Combining N-representability conditions on a budget: 8 electrons in 8 orbitals of the molecule CC=C(N)C=O with its N–C3–C5–O dihedral at 180°

The molecule C₄H₇NO (SMILES CC=C(N)C=O, with its heavy atoms numbered from the left), turned about its C3–C5 bond so that the dihedral N–C3–C5–O is 180° (from 7°). Bond lengths in Å: C2–C3 1.35; C3–N 1.38; C5–O 1.21; C2–H10 1.08. We keep 8 electrons in 8 atom-centred combinations of RHF/6-31G orbitals, and freeze the other 38. They are 1 = sp(C3→N), 2 = sp(N→C3), 3 = sp(C2→H10), 4 = s(H10), 5 = p(C5), 6 = p(O), 7 = p(C2), 8 = p(C3).

H = Σ h_pq E_pq + ½ Σ (pq|rs)(E_pq E_rs − δ_qr E_ps), where E_pq = a_p†a_q + b_p†b_q, and a and b annihilate up and down electrons. Our bounds are for this finite model, defined by these rounded integrals, with h_pq = h_qp, (pq|rs) = (qp|rs) = (rs|pq) and all others zero. Repulsion integrals under 2 were replaced by their mean field. All energies are in millihartree.
h11 = −2840, h22 = −2583, h33 = −2732, h44 = −2207, h55 = −2203, h66 = −2206, h77 = −2531, h88 = −2667, h12 = −561, h13 = 101, h14 = −17, h15 = −1, h17 = 8, h18 = −5, h23 = −19, h24 = −6, h25 = 1, h27 = 3, h28 = 4, h34 = −425, h37 = −1, h38 = 3, h46 = 1, h47 = 4, h48 = −1, h56 = −151, h57 = 5, h58 = −100, h67 = −8, h68 = 2, h78 = −126
(11|11) = 828, (11|22) = 548, (11|33) = 305, (11|44) = 217, (11|55) = 302, (11|66) = 201, (11|77) = 318, (11|88) = 626, (22|22) = 956, (22|33) = 218, (22|44) = 164, (22|55) = 232, (22|66) = 158, (22|77) = 247, (22|88) = 405, (33|33) = 823, (33|44) = 504, (33|55) = 208, (33|66) = 192, (33|77) = 608, (33|88) = 318, (44|44) = 825, (44|55) = 191, (44|66) = 207, (44|77) = 373, (44|88) = 230, (55|55) = 645, (55|66) = 369, (55|77) = 204, (55|88) = 313, (66|66) = 818, (66|77) = 179, (66|88) = 211, (77|77) = 593, (77|88) = 332, (88|88) = 627
(12|12) = 15, (13|13) = 2, (18|18) = 67, (27|27) = 3, (28|28) = 2, (34|34) = 14, (37|37) = 68, (47|47) = 4, (56|56) = 5, (58|58) = 3, (78|78) = 6
(11|12) = 21, (11|13) = 11, (11|14) = 3, (11|17) = 2, (11|18) = −3, (11|34) = −7, (11|56) = −5, (11|58) = −11, (11|68) = 5, (11|78) = −17, (22|12) = 8, (22|13) = 6, (22|14) = 3, (22|18) = −2, (22|23) = −3, (22|24) = −3, (22|27) = −2, (22|34) = −5, (22|56) = −3, (22|58) = −5, (22|78) = −20, (33|12) = −4, (33|13) = 7, (33|14) = −3, (33|67) = 2, (33|78) = −12, (44|12) = −3, (44|13) = 2, (44|14) = −5, (44|24) = −4, (44|34) = 23, (44|78) = −2, (55|56) = −8, (55|58) = −8, (66|12) = −2, (66|14) = −2, (66|34) = 2, (66|56) = −17, (66|58) = −5, (66|68) = 5, (66|78) = 2, (77|12) = −3, (77|14) = −2, (77|34) = −12, (77|58) = −2, (77|67) = 2, (77|78) = −5, (88|13) = 3, (88|14) = 2, (88|18) = −2, (88|34) = −6, (88|56) = −4, (88|58) = −6, (88|68) = 5, (88|78) = −9
(13|78) = −2, (15|18) = −4, (17|18) = −4, (17|37) = −3, (18|27) = 4, (18|37) = 2, (18|38) = −2, (37|38) = −5, (37|47) = 3

What is the best lower bound on the energy E of the lowest singlet that we can find, if the conditions that we add to P, Q and G may cost 2000 in all? The variational 2-RDM (two-electron reduced density matrix) lower bound, or bootstrap, is a semidefinite program. Its unknowns are the one- and two-body moments (expectation values), and it minimizes ⟨H⟩ under conditions that the true state meets. The moments that it finds, the minimizer, need not be those of any state. They can be taken real, and averaged over spin rotations. We start with the sum rules ⟨N⟩ = 8, ⟨E_pq N⟩ = 8⟨E_pq⟩ and ⟨S²⟩ = 0, and with ⟨O†O⟩ ≥ 0 for every O that removes two electrons (the P condition), adds two (Q) or moves one (G).

For orbital 1, say, α1 = a1†a1, β1 = b1†b1, α1′ = 1 − α1, n1 = E11, q1 = n1 − 1, and S1 is its spin. A configuration lists the number of electrons in each orbital. The upper bound comes from a trial state, here the lowest singlet eigenvector, at −13883.858. Its main configurations, with their weights rounded down, are 11111111 13.1%, 02111111 6.6%, 11201111 6.0%, 11110211 5.8%, 20111111 3.5%, 11021111 3.4%. Numbers are computed in floating point unless they are called proved. Proved bounds are rounded outwards. Unproved energies and gains can be off by 1 in their last digit, as we round them so that they add up. Working uses the printed numbers, an expectation value given without working uses the unrounded moments, and a 0 may be a small number rounded.

P, Q and G give −13891.277, which leaves a gap of 7.419. We show a few of the moments, rounded, in units of 10⁻⁴. We mostly pick ones that differ a lot from the trial state's, or that a test below depends on.
moment | meaning | trial state | minimizer
q3q7 | excess electrons in sp(C2→H10) times excess electrons in p(C2) | −270 | −336
q5q8 | excess electrons in p(C5) times excess electrons in p(C3) | −492 | −583
S3·S4 | spin correlation of sp(C2→H10) and s(H10) | −4266 | −4306
S3·S7 | spin correlation of sp(C2→H10) and p(C2) | 174 | 290
S5·S8 | spin correlation of p(C5) and p(C3) | −473 | −713
S6·S8 | spin correlation of p(O) and p(C3) | 229 | 382
E85 | an electron from p(C5) to p(C3) | 2800 | 2963
Against the trial state, the minimizer changes the terms of H that move no electrons by −13.07. Among the others, it saves most on moving an electron from p(C5) to p(C3) (−4.24), then an electron from sp(C3→N) to sp(C2→H10) (−2.33).

Erdahl's T1 condition is ⟨O†O + OO†⟩ ≥ 0 for any sum O of products of three annihilators. The three-body terms cancel. T2 is like T1, but for products of a creator followed by two annihilators. The negative eigenvalues of the whole T1 matrix, over spin orbitals, add up to −3057 in those units, with most weight on products of the orbitals 347 (4%), 578 (4%), 128 (4%) and 348 (3%). Those of T2 add up to −14652, led by 7†78 (2%), 8†78 (2%), 6†78 (2%) and 8†56 (1%).

To find the numbered tests, we scan thousands of simple inequalities at the minimizer, and pick a few that it breaks, favouring short ones with a large estimated gain.

(1) X = α5 + α7 + α8 − 1 takes integer values, so X(X − 1) ≥ 0.
⟨½X(X − 1)⟩ = ⟨1 − α5 − α7 − α8 + α5α7 + α5α8 + α7α8⟩ = 10000 − 4053 − 4816 − 4863 + 2077 + 1574 + 75 = −6, which is impossible. The trial state gives 6.8. Mixing in 6/12.8 ≈ 47% of the trial state would repair it, so alone it can close at most that much of the gap.

(2) This tests the amplitude for moving an electron from sp(N→C3) to sp(C2→H10) with the T1 operators u = a3a4b7, v = a2a4b7 and w = a3b4a7, writing (u,v) for ⟨u†v + vu†⟩.
(u,u) = ⟨α3α4β7 + α3′α4′β7′⟩ = ⟨1 − α3 − α4 − β7 + α3α4 + α3β7 + α4β7⟩ = 18
(v,v) = ⟨α2α4β7 + α2′α4′β7′⟩ = ⟨1 − α2 − α4 − β7 + α2α4 + α2β7 + α4β7⟩ = 2453
(w,w) = ⟨α3β4α7 + α3′β4′α7′⟩ = ⟨1 − α3 − β4 − α7 + α3β4 + α3α7 + β4α7⟩ = 3082
(u,v) = ⟨−a3†a2 + a3†a2α4 + a3†a2β7⟩ = −208
(u,w) = ⟨−a4†b7†b4a7⟩ = −193
(v,w) = 0
For O = 20u + 2v + w, (O,O) = 400(18) + 4(2453) + 3082 + 80(−208) + 40(−193) + 4(0) = −4266, which is impossible. The trial state gives 1779.

(3) This tests the amplitude for moving an electron from sp(C3→N) to s(H10) with the T1 operators u = a3a4b7, v = a1a3b7 and w = a3b4a7.
(u,u) = ⟨α3α4β7 + α3′α4′β7′⟩ = ⟨1 − α3 − α4 − β7 + α3α4 + α3β7 + α4β7⟩ = 18
(v,v) = ⟨α1α3β7 + α1′α3′β7′⟩ = ⟨1 − α1 − α3 − β7 + α1α3 + α1β7 + α3β7⟩ = 2350
(w,w) = ⟨α3β4α7 + α3′β4′α7′⟩ = ⟨1 − α3 − β4 − α7 + α3β4 + α3α7 + β4α7⟩ = 3082
(u,v) = ⟨a4†a1 − a4†a1α3 − a4†a1β7⟩ = −199
(u,w) = ⟨−a4†b7†b4a7⟩ = −193
(v,w) = ⟨a7†b4†b7a1⟩ = −20
For O = 20u + 2v + w, (O,O) = 400(18) + 4(2350) + 3082 + 80(−199) + 40(−193) + 4(−20) = −4038, which is impossible. The trial state gives 1810.

(4) This tests the amplitude for moving an electron from sp(C3→N) to s(H10) with the T2 operators u = b3†a3a4, v = b3†a1a3 and w = b7†a4a7.
(u,u) = ⟨α3β3′α4 + α3′β3α4′⟩ = ⟨β3 − α3β3 + α3α4 − β3α4⟩ = 5631 − 2732 + 20 − 2891 = 28
(v,v) = ⟨α1α3β3′ + α1′α3′β3⟩ = ⟨β3 + α1α3 − α1β3 − α3β3⟩ = 5631 + 2404 − 2443 − 2732 = 2860
(w,w) = ⟨α4α7β7′ + α4′α7′β7⟩ = ⟨β7 + α4α7 − α4β7 − α7β7⟩ = 4816 + 2048 − 2242 − 1438 = 3184
(u,v) = ⟨−a4†a1α3 + a4†a1β3⟩ = −220 + (−59) = −279
(u,w) = ⟨a3†b7†b3a7⟩ = −193
(v,w) = 0
For O = 20u + 2v + w, (O,O) = 400(28) + 4(2860) + 3184 + 80(−279) + 40(−193) + 4(0) = −4216, which is impossible. The trial state gives 2202.

T2′ extends T2 by letting each of its two squares add its own single annihilators, on any of the same orbitals, to O. Braces limit O to some orbitals. Three sets in braces give the orbitals for each of O's three factors. We can ask that a few orbitals have a positive reduced density matrix, with only the electron numbers and spins that the other orbitals can complete. Its higher moments are new unknowns, shared with any other condition on those orbitals.
A condition's cost is its number of Lagrange multipliers: one for an equation or inequality, and r(r + 1)/2 for each spin block with r rows, which makes 6304 for P, Q and G. Its least eigenvalue is that of its matrix at the current minimizer, in the moments' units, with a row for each distinct product of operators. Its gain is the rise in the bound when we add it and solve again. A density matrix has a row for each allowed state. Higher moments are chosen to make the least eigenvalue as large as possible, even where kept conditions share them.
These are the candidates, each tried on its own. Some come from the tests. The others are of types drawn at random, with any orbitals picked from many choices for a large estimated gain, at this minimizer or at the one with another candidate added.
condition | cost | least eigenvalue | gain
(a) (1) alone | 1 | – | 0.036
(b) T1 on {4}{7}{2,3} | 13 | −18 | 0.341
(c) T1 on {6,8}{5,6,7}{5,7,8} | 181 | −64 | 1.476
(d) T1 on {1,4}{2,7}{1,2,3} | 246 | −21 | 0.910
(e) density matrices of {1,2,3}, {1,2,4}, {1,3,4} and {2,3,4} | 420 | −0.83 | 0.557
(f) T2′ on {5,6,8} | 606 | −48 | 1.100
(g) T1 on {1,5,6,7,8} | 875 | −70 | 1.599
(h) density matrix of {1,3,4,7} | 945 | −0.73 | 2.056

Do the gains add? We try some pairs.
conditions | cost | sum of their gains | gain together
(a) and (e) | 421 | 0.593 | 0.593
(a) and (f) | 607 | 1.136 | 1.102
(a) and (g) | 876 | 1.635 | 1.599
(a) and (h) | 946 | 2.092 | 2.159
(b) and (c) | 194 | 1.817 | 1.910
(b) and (f) | 619 | 1.441 | 1.476
(b) and (h) | 958 | 2.397 | 2.056
(c) and (g) | 1056 | 3.075 | 1.599
(c) and (h) | 1126 | 3.532 | 3.712
(d) and (g) | 1121 | 2.509 | 2.796
(f) and (g) | 1481 | 2.699 | 1.628
(f) and (h) | 1551 | 3.156 | 3.067
Of these pairs, (c) and (g) overlap most, by 1.476. (d) and (g) help each other most, by 0.287.

These are all the combinations that fit the budget and leave no room for another candidate.
conditions | cost | sum of their gains | gain together
(a), (b), (c), (d), (e) and (f) | 1467 | 4.420 | 2.874
(a), (b), (c), (d), (e) and (g) | 1736 | 4.919 | 3.013
(a), (b), (c), (d), (e) and (h) | 1806 | 5.376 | 3.946
(a), (b), (c), (d), (f) and (g) | 1922 | 5.462 | 2.826
(a), (b), (c), (d), (f) and (h) | 1992 | 5.919 | 3.875
(a), (b), (e), (f) and (g) | 1915 | 3.633 | 2.500
(a), (b), (e), (f) and (h) | 1985 | 4.090 | 3.374
(a), (b), (g) and (h) | 1834 | 4.032 | 3.835
We keep (a), (b), (c), (d), (e) and (h). Adding up the separate gains would have chosen (a), (b), (c), (d), (f) and (h), and lost 0.071.

The gap is now 3.473. What is still wrong with the minimizer?
moment | meaning | trial state | minimizer
q1q8 | excess electrons in sp(C3→N) times excess electrons in p(C3) | −173 | −214
S1·S2 | spin correlation of sp(C3→N) and sp(N→C3) | −4172 | −4194
S1·S8 | spin correlation of sp(C3→N) and p(C3) | 128 | 216
S2·S8 | spin correlation of sp(N→C3) and p(C3) | −134 | −209
E85 | an electron from p(C5) to p(C3) | 2800 | 2865
Against the trial state, the minimizer changes the terms of H that move no electrons by −5.33. Among the others, it saves most on moving an electron from p(C5) to p(C3) (−1.74), then an electron from sp(C3→N) to sp(C2→H10) (−0.87), then a pair from sp(C3→N) to p(C3) (−0.81).

The negative eigenvalues of T1 add up to −1800, led by 128 (5%), 347 (4%), 125 (4%) and 346 (4%). Those of T2 add up to −8870, led by 7†12 (2%), 8†78 (1%), 8†12 (1%) and 7†78 (1%).

(5) This tests the amplitude for moving an electron from sp(N→C3) to sp(C2→H10) with the T1 operators u = a1a2b8, v = a1a3b8 and w = b1a2a8.
(u,u) = ⟨α1α2β8 + α1′α2′β8′⟩ = ⟨1 − α1 − α2 − β8 + α1α2 + α1β8 + α2β8⟩ = 20
(v,v) = ⟨α1α3β8 + α1′α3′β8′⟩ = ⟨1 − α1 − α3 − β8 + α1α3 + α1β8 + α3β8⟩ = 2381
(w,w) = ⟨β1α2α8 + β1′α2′α8′⟩ = ⟨1 − β1 − α2 − α8 + β1α2 + β1α8 + α2α8⟩ = 2677
(u,v) = ⟨−a3†a2 + a3†a2α1 + a3†a2β8⟩ = 215
(u,w) = ⟨−a1†b8†b1a8⟩ = 144
(v,w) = 0
For O = 20u − 2v − w, (O,O) = 400(20) + 4(2381) + 2677 − 80(215) − 40(144) + 4(0) = −2759, which is impossible. The trial state gives 1866.

(6) This tests the amplitude for moving an electron from sp(N→C3) to sp(C2→H10) with the T2 operators u = b1†a1a2, v = b1†a1a3 and w = b8†a2a8.
(u,u) = ⟨α1β1′α2 + α1′β1α2′⟩ = ⟨β1 − α1β1 + α1α2 − β1α2⟩ = 4372 − 1547 + 46 − 2842 = 29
(v,v) = ⟨α1β1′α3 + α1′β1α3′⟩ = ⟨β1 − α1β1 + α1α3 − β1α3⟩ = 4372 − 1547 + 2405 − 2446 = 2784
(w,w) = ⟨α2α8β8′ + α2′α8′β8⟩ = ⟨β8 + α2α8 − α2β8 − α8β8⟩ = 4860 + 2730 − 2870 − 1610 = 3110
(u,v) = ⟨a3†a2α1 − a3†a2β1⟩ = 324 − 53 = 271
(u,w) = ⟨a1†b8†b1a8⟩ = −144
(v,w) = 0
For O = 20u − 2v + w, (O,O) = 400(29) + 4(2784) + 3110 − 80(271) + 40(−144) − 4(0) = −1594, which is impossible. The trial state gives 2335.

Leaving out each addition in turn would lose 0.000, 0.000, 1.502, 0.077, 0.098 and 1.126. So T1 on {4}{7}{2,3}, for one, could now be dropped. For comparison, P, Q and G would leave 1.121 with all of T1 at a cost of 15792, or 0.084 with all of T2′ at a cost of 164856.

For the conditions that we kept, the Lagrange multipliers write H as a constant plus terms with nonnegative expectation values (a sum-of-squares certificate, too long to print). Rounding them and the trial state, checking in exact arithmetic and rounding the result outwards proves −13887.333 ≤ E ≤ −13883.858.
Evaluating the certificate in the trial state shows where the remaining gap is, rounded so as to add up: 0.275 in P, 0.236 in Q, 2.274 in G, 0.287 in T1 on {6,8}{5,6,7}{5,7,8}, 0.139 in T1 on {1,4}{2,7}{1,2,3}, 0.145 in the density matrices of {1,2,3}, {1,2,4}, {1,3,4} and {2,3,4} and 0.117 in the density matrix of {1,3,4,7}. The other conditions have under 0.001 each.